The hyperfine ground state of a vacancy with 21 nuclei

A spin 1, S₁, has H = Σ A S₁·I (model values, MHz) with 6 × ¹¹B (I = 3/2, A = 30), 6 × ¹⁴N (I = 1, A = 6), 6 × ¹¹B (I = 3/2, A = 3) and 3 × ¹⁴N (I = 1, A = −50). Bound the lowest energy E₀.

Bounds are rounded outwards (lower ones down, upper ones up), term by term in the sums for δ. Errors come from the printed bounds.

E₀ is at least the sum of the minima of H's parts, and for spins a ≤ b a dot product lies between −a(b+1) and ab. Nucleus by nucleus, E₀ ≥ −6×30×1×(3/2 + 1) − 6×6×1×(1 + 1) − 6×3×1×(3/2 + 1) − 3×50×1×1 = −717.

Call the groups' total spins S₂ to S₅. A star of bonds has no sign problem, so by Perron–Frobenius the ground state has each at its largest size, K = 6×3/2 = 9 for S₂, 6×1 = 6 for S₃, 6×3/2 = 9 for S₄ and 3×1 = 3 for S₅. Lieb–Mattis gives its total spin, S = |9 + 6 + 9 − 3 − 1| = 20. The collinear state gives E₀ ≤ −1×(30×9 + 6×6 + 3×9 + 50×3) = −483, and group by group E₀ ≥ −30×1×(9 + 1) − 6×1×(6 + 1) − 3×1×(9 + 1) − 50×1×3 = −522.

Slice the couplings into nested layers, each with one coupling to a sum of spins S(…):
  24 S₁·S₂ ≥ −24×1×(9 + 1) = −240
  3 S₁·S(2,3) ≥ −3×1×(15 + 1) = −48
  3 S₁·S(2,3,4) ≥ −3×1×(24 + 1) = −75
  −50 S₁·S₅ ≥ −50×1×3 = −150
So E₀ ≥ −513.

The negative couplings give at least −150, and the positive ones can be treated better. Split S₁ into 2 spins 1/2, and minimize each alone. For spin 1/2 and A > 0 the ground state has every group up and the central spin down, mixed with single flip-flops. Its energy is −ΣAK/2 − δ, where the secular equation reads δ = Σ A²K/(2ΣAK + 2δ − A). Here 2ΣAK = 666 and A²K = 30²×9 = 8100, 6²×6 = 216, 3²×9 = 81. The right side falls with δ, so upper and lower bounds alternate, starting from half the largest A:
  δ ≤ 15 gives δ ≥ 8100/666 + 216/690 + 81/693 ≥ 12.16 + 0.31 + 0.11 = 12.58
  δ ≥ 12.58 gives δ ≤ 8100/661.16 + 216/685.16 + 81/688.16 ≤ 12.26 + 0.32 + 0.12 = 12.7
So E₀ ≥ −150 − 2×(666/4 + 12.7) = −508.4.

From above, couple spins of sizes a and b to c (a ⊗ b → c), step by step. In a coupled state Sᵢ acts as gᵢS(X) (projection theorem), with g = 1 at first. Joining X to Y adds the energy G times the product S(X)·S(Y), where G = Σ A gᵢgⱼ over the bonds between them:
  Align S(1,5) to 4: g = 1/4 for spin 1 and 3/4 for spin 3, inner bonds −50×3 = −150.
  Align S(3,4) to 15: g = 2/5 for spin 6 and 3/5 for spin 9.
  S(1,5) with S₂, 4 ⊗ 9 → 5: product (30 − 20 − 90)/2 = −40, G = 30×(1/4) = 7.5, energy −300; g scales by (20 − 40)/30 = −2/3 and 5/3.
  S(1,2,5) with S(3,4), 5 ⊗ 15 → 20: product (420 − 30 − 240)/2 = 75, G = 6×(−1/6)×(2/5) + 3×(−1/6)×(3/5) = −0.7, energy −52.5.
So E₀ ≤ −150 − 300 − 52.5 = −502.5, with S = 20.

Diagonalizing 364 states certifies −507.34 ≤ E₀ ≤ −507.33 MHz. Measured from the upper end, and relative to the 24.33 that it gains below the collinear state, the errors are 862% for nuclei, 60% for groups, 23% for layers, 4.4% for δ and 20% for the coupled state. At total Sᶻ = 20, ⟨Sᶻ⟩ ≈ −0.913 for S₁, 8.714 for S₂, 5.980 for S₃, 8.991 for S₄ and −2.772 for S₅.